Onsager's bound for 102 line charges in an anisotropic harmonic trap

102 classical line charges (or point vortices) move in a plane: 50 of kind A (charge q = 1), 50 of kind B (charge q = 2) and 2 of kind C (charge q = 6). A pair at distance r has the energy −qq′ ln r, and the trap gives each particle q(x² + 2y²)/2. Enclose the lowest energy E₀.

Bounds are rounded outwards (lower ones down, upper ones up). Gaps come from the printed bounds.

Onsager's idea is to smear each charge over a disc of radius a. By Newton's theorem that can only lower the repulsions, and it adds the self-energy q²(1/8 − ½ ln a). The result is a charged fluid, whose energy is convex in its density, so it can't lie below the fluid's equilibrium.

The fluid. A uniform ellipse with charge Q = 162 and semi-axes X, Y has the inner field 2Q(x/X, y/Y)/(X + Y). To cancel the trap it needs X(X + Y) = 324 and Y(X + Y) = 162. So (X + Y)² = 486, X = 14.6969 and Y = 7.3485. Its energy is Q²[3/8 − ½ ln((X + Y)/2)] = 26244[3/8 − ¼ ln(243/2)] = −21650.737.

Smearing also raises a particle's trap energy by (3/8)qa². The two costs are least at a² = (2/3)q, when the disc has the fluid's density, and then total q²(3/8 − ½ ln a). The table uses the unrounded a.
kind | a | cost each | cost in all
A | 0.8165 | 0.47637 | 23.819
B | 1.1547 | 1.21232 | 60.616
C | 2 | 1.02335 | 2.047
Subtracting 86.482 gives E₀ ≥ −21737.219.

The best of 300 numerical descents gives −21737.219 ≤ E₀ ≤ −21736.418. Smearing adds 53.67 to each of its second moments Σqx², which the table compares with the fluid's.
axis | fluid's edge | farthest particle | fluid's moment | crystal's | smeared crystal's
x | 14.70 | 13.94 | 8748 | 8693 | 8747
y | 7.35 | 6.69 | 2187 | 2134 | 2188

Overlapping discs account for 14.0% of the gap (uncertified, from unrounded values): 37 AA pairs within 1.63, the closest at 1.36 (2.3%); 92 AB pairs within 1.97, the closest at 1.67 (6.5%); 7 AC pairs within 2.82, the closest at 2.60 (0.3%); 66 BB pairs within 2.31, the closest at 2.04 (4.5%) and 10 BC pairs within 3.15, the closest at 2.95 (0.4%). The rest is the smeared crystal's energy above the fluid's. Relative to Σq² = 322, the gap is 0.25%. Other shapes, each at its best size, do no better:
smearing | lower bound | gap
hollow rings | −21752.8 | 5.1%
Gaussian clouds | −21743.44 | 2.2%
discs of one radius, 1.151 | −21748.9 | 3.9%